Sturmian bounds for H₅⁴⁺ as a piece of the face-centred cubic lattice

Nuclei 1–5, each of charge 1, are fixed at (0,1,1), (1,0,1), (1,1,0), (1,1,2) and (2,2,2), in units of 2/√2. An electron in ℝ³, at distances r₁, …, r₅ from them, has H = −½Δ − 1/r₁ − … − 1/r₅ in atomic units. We enclose its ground energy E.

Bounds are rounded outwards (lower ones down, upper ones up), and the ratios Mv/v up for E's lower bound and down for its upper one. Gaps and percentages of −E come from the printed bounds.

The point group Cs makes the sites within {1,2} equivalent. The table gives the distances Rᵢⱼ, the potential of the other charges Zⱼ, and ⟨H⟩ (rounded up) in each nucleus's own 1s orbital. Distances, overlaps and matrices are shown rounded, but used unrounded.
site | to 1 | to 2 | to 3 | to 4 | to 5 | Σ Zⱼ/Rᵢⱼ | 1s energy
1 | 0 | 2 | 2 | 2 | 3.46 | 1.79 | −2.20
3 | 2 | 2 | 0 | 2.83 | 3.46 | 1.64 | −2.08
4 | 2 | 2 | 2.83 | 0 | 2 | 1.85 | −2.26
5 | 3.46 | 3.46 | 3.46 | 2 | 0 | 1.37 | −1.83
Site 4 gives E ≤ −2.26, and merging all 5 units of charge gives E ≥ −12.5.

In the inner product of −½Δ + k²/2, k/rᵢ = Σₙ Pᵢₙ/n, where Pᵢₙ projects on the n² Sturmians of shell n about site i (hydrogen orbitals, all with exponent k). So H ≥ −k²/2 exactly when K = Σ ZᵢPᵢₙ/n is at most k (Birman–Schwinger). Past shell N, replacing 1/n by 1/(N+1) raises K and gives a lower bound on E, while replacing it by 0 gives an upper bound. As Σₙ Pᵢₙ = 1, either leaves a finite matrix.

For N = 1, K ≤ 2.5 + ½Σ ZᵢPᵢ₁, and that sum's nonzero eigenvalues are those of Mᵢⱼ = S(Rᵢⱼ)Zⱼ, with the overlap S(R) = (1+kR)e^(−kR). For a positive v, the top one lies between the least and greatest (Mv)ᵢ/vᵢ (Collatz–Wielandt). At k = 3.05, S(2) = 0.016, S(2.83) = 0.0017 and the rest are under 0.0005. Here are M, with its columns summed over equivalent sites, and a v:
M | 1,2 | 3 | 4 | 5 | v | Mv/v
1 | 1.016 | 0.016 | 0.016 | <0.001 | 1 | 1.049
3 | 0.032 | 1 | 0.002 | <0.001 | 1 | 1.034
4 | 0.032 | 0.002 | 1 | 0.016 | 1 | 1.050
5 | 0.001 | <0.001 | 0.016 | 1 | 1 | 1.017
So K ≤ 2.5 + 1.050/2 ≤ 3.05, and E ≥ −4.65125.
For the upper bound, K ≥ Σ ZᵢPᵢ₁. At k = 1.52, S(2) = 0.193, S(2.83) = 0.072 and S(3.46) = 0.032. Here are M, with its columns summed over equivalent sites, and a v:
M | 1,2 | 3 | 4 | 5 | v | Mv/v
1 | 1.193 | 0.193 | 0.193 | 0.032 | 4 | 1.547
3 | 0.387 | 1 | 0.072 | 0.032 | 3 | 1.632
4 | 0.387 | 0.072 | 1 | 0.193 | 4 | 1.537
5 | 0.065 | 0.032 | 0.193 | 1 | 2 | 1.564
So K reaches 1.537 ≥ 1.52, and E ≤ −1.1552.

More shells, with k tuned, give these bounds in interval arithmetic. Only functions invariant under Cs are needed, as the ground state is positive.
N | functions | tail 5/(N+1) | lower | upper | gap/(−E) | time
1 | 4 | 5/2 | −4.57 | −1.18 | 130% | 60 ms
2 | 17 | 5/3 | −3.03 | −1.80 | 47% | 40 ms
3 | 44 | 5/4 | −2.72 | −2.27 | 17% | 40 ms
4 | 90 | 1 | −2.65 | −2.49 | 6.1% | 60 ms
6 | 259 | 5/7 | −2.617 | −2.586 | 1.2% | 0.2 s
8 | 564 | 5/9 | −2.611 | −2.597 | 0.54% | 0.5 s
12 | 1742 | 5/13 | −2.6070 | −2.6027 | 0.17% | 5.2 s
From N = 8 to 12 the gap falls like N^−2.9. The upper bound passes site 4's −2.26 by N = 3. An uncertified Ritz calculation in 251 Gaussians gives −2.6054.

A cut only misprices the weight beyond it. Here, uncertified, are the N = 12 trial state's weights ⟨Pᵢₙ⟩ in percent, the Gaussians' ⟨1/rᵢ⟩ = −∂E/∂Zᵢ, and the same derivative of the N = 2 lower bound.
site | n=1 | 2 | 3 | 4 | 5 | 6 | n>6 | ⟨1/rᵢ⟩ | at N=2
1 | 23.6 | 34.4 | 29.7 | 8.4 | 1.2 | 1.0 | 1.7 | 0.761 | 1.10
3 | 11.9 | 24.8 | 34.8 | 20.4 | 3.7 | 1.5 | 2.9 | 0.602 | 0.931
4 | 23.8 | 30.9 | 28.6 | 12.4 | 1.5 | 0.9 | 1.9 | 0.748 | 1.02
5 | 1.7 | 6.6 | 20.0 | 32.1 | 24.9 | 8.5 | 6.2 | 0.380 | 0.702
So ⟨−½Δ⟩ ≈ −2.605 + 2×0.761 + 0.602 + 0.748 + 0.380 ≈ 0.65. Cutting only some sites from 8 shells to 2 drops the lower bound from −2.611 to −2.760 for {5} (5.7% of −E), −2.671 for {1,2} (2.3%), −2.668 for {3} (2.2%) and −2.644 for {4} (1.3%).

Taking one nucleus away, with the others fixed, releases its repulsion less the rise in E:
removed | N | new E | repulsion lost | net energy released
1 | 8 | [−2.000, −1.987] | [1.7886, 1.7887] | [1.168, 1.186]
3 | 11 | [−2.1055, −2.1008] | [1.6422, 1.6423] | [1.1360, 1.1451]
4 | 15 | [−2.0238, −2.0212] | [1.8535, 1.8536] | [1.2677, 1.2747]
5 | 13 | [−2.2549, −2.2526] | [1.3660, 1.3661] | [1.0116, 1.0183]
Losing nucleus 4 provably releases most among these.